Classical spins with Dzyaloshinskii–Moriya terms on the trillium lattice, with J₁, D₁ and J₃

The infinite trillium lattice has sites (2,1,−1), (0,0,0), (−1,2,1), (1,−1,2), repeated with periods (4,0,0), (0,4,0) and (0,0,4), with metric R² = x² + y² + z². Each site has a classical unit vector S in three dimensions, and each pair of class 1 has the energy J₁ S·S′ + D₁ n·(S×S′) and each pair of class 3 has the energy J₃ S·S′. For the separation (x, y, z) from S to S′, n is the shortest integer vector along it.

class | R² | example | pairs per site
1 | 6 | (2,1,−1) to (0,0,0) | 3
3 | 16 | (0,0,0) to (4,0,0) | 3

Bound the ground-state energy per site, E₀, for (J₁, D₁, J₃) = (−6, 5, 2), (1, −5, 2), (−5, −4, −2) and (1, 2, −1).

Decimal bounds are rounded outwards (lower ones down, upper ones up). Gaps come from the printed bounds.

The Luttinger–Tisza method relaxes |S| = 1 on every site to ⟨|S|²⟩ = 1 on average. The energy is then a quadratic form in Fourier modes, so E₀ ≥ min λ(k), where λ is the lowest eigenvalue of Λ = ½ Σ M e^(ik·r), summed over the separations r from one sublattice to another, with M the matrix of a bond S·MS′. Here k·r = ux + vy + wz, and the sublattices are those of (0,0,0), (1,−1,2), (2,1,−1) and (−1,2,1). The entries of Λ are too long to list.

Symmetric points of the zone, with some exact eigenvalues, are:
k₁ = (0°, 0°, 0°): 3J₃ − J₁ − 2D₁ (×5), 2D₁ + 3J₃ − J₁ (×3), 3J₁ + 3J₃ (×3), 4D₁ + 3J₃ − J₁
k₂ = (45°, 0°, 0°)
k₃ = (45°, 45°, 0°): −J₁ − J₃ (×2), J₁ − J₃ (×2), and eight more
k₄ = (45°, 45°, 45°): −4D₁ − 3J₃ (×4), 2D₁ − 3J₃ (×8)

For (−6, 5, 2), the largest singular value of M is √186 in class 1 and 2 in class 3, so term by term E₀ ≥ −3·√186 − 3·2 ≥ −46.92.
In floating point, λ = −12, −23.5563, −18.9115, −26 at the symmetric points. The least found is −27.3084, at k = (29.2°, 29.2°, 29.2°). A grid of N steps along each reciprocal period misses at most B(2π/N)²/8, where B sums bounds on Λ's second derivatives in those phases. With B = 459/16, the grids N = 8, 64, 8192 (refined only where needed, in interval arithmetic) have the least λ = −27.1053, −27.3069, −27.30837, and so prove E₀ ≥ −29.4, −27.342, −27.3084, in 9 s.
Noncoplanar spins, optimized in the 12-site cell with periods (4,0,4), (0,4,4), (4,4,−4) (directions not listed), have energies per site, coupling by coupling, of (−5.80973, −18.48155, −2.99967) and E ≤ −27.2909. So −27.3084 ≤ E₀ ≤ −27.2909. Relative to the size of the upper bound, the gaps were 72% (terms) and 0.064% (Luttinger–Tisza).

For (1, −5, 2), the largest singular value of M is √151 in class 1 and 2 in class 3, so term by term E₀ ≥ −3·√151 − 3·2 ≥ −42.87.
Here λ = −15, −16.5711, −17.8430, −16 at the symmetric points. The least found is −19.5835, at k = (27.3°, 27.3°, 27.3°). With B = 369/16, the grids N = 8, 64, 8192 have the least λ = −19.4747, −19.5805, −19.5835, and so prove E₀ ≥ −21.3, −19.609, −19.5836, in 20 s. The eigenvector there would need |S|² = (1.21, 0.93, 0.93, 0.93) on the sublattices.
Noncoplanar spins, optimized in the 16-site cell with periods (4,0,4), (0,4,4), (4,4,−8) (directions not listed), have energies (−0.0667, −18.6770, 0) and E ≤ −18.7437. So −19.5836 ≤ E₀ ≤ −18.7437. The gaps were 129% (terms) and 4.5% (Luttinger–Tisza).

For (−5, −4, −2), the largest singular value of M is 11 in class 1 and 2 in class 3, so term by term E₀ ≥ −3·11 − 3·2 = −39.
Here λ = −21, −23.8350, −11.6015, −2 at the symmetric points. The least found is −25.7084, at k = (23.9°, 0°, 0°). With B = 195/8, the grids N = 8, 64, 8192 have the least λ = −25.6963, −25.7084, −25.7084, and so prove E₀ ≥ −27.6, −25.738, −25.7085, in 9 s.
Noncoplanar spins, optimized in the 16-site cell with periods (4,0,0), (0,4,0), (0,0,16) (directions not listed), have energies (−12.62986, −9.06481, −4) and E ≤ −25.6946. So −25.7085 ≤ E₀ ≤ −25.6946. The gaps were 52% (terms) and 0.054% (Luttinger–Tisza).

For (1, 2, −1), the largest singular value of M is 5 in class 1 and 1 in class 3, so term by term E₀ ≥ −3·5 − 3·1 = −18.
Here λ = −8, −6.4142, −5.4031, −5 at the symmetric points. The least found is −8.7283, at k = (13.8°, 0°, 0°). With B = 21/2, the grids N = 8, 64, 8192 have the least λ = −8.7034, −8.7281, −8.72826, and so prove E₀ ≥ −9.52, −8.741, −8.7283, in 6 s.
Coplanar spins at azimuth k·r + φ on the site at r (one φ for each sublattice), with k = (13.8°, 0°, 0°), φ = (0°, −90°, 180°, 90°), all at polar angle 90° (as whenever none is given), turning right-handedly about (1,0,0) and averaged over a common phase, have energies (−0.4091, −5.7377, −2.5707) and E ≤ −8.7175. So −8.7283 ≤ E₀ ≤ −8.7175. The gaps were 106% (terms) and 0.12% (Luttinger–Tisza).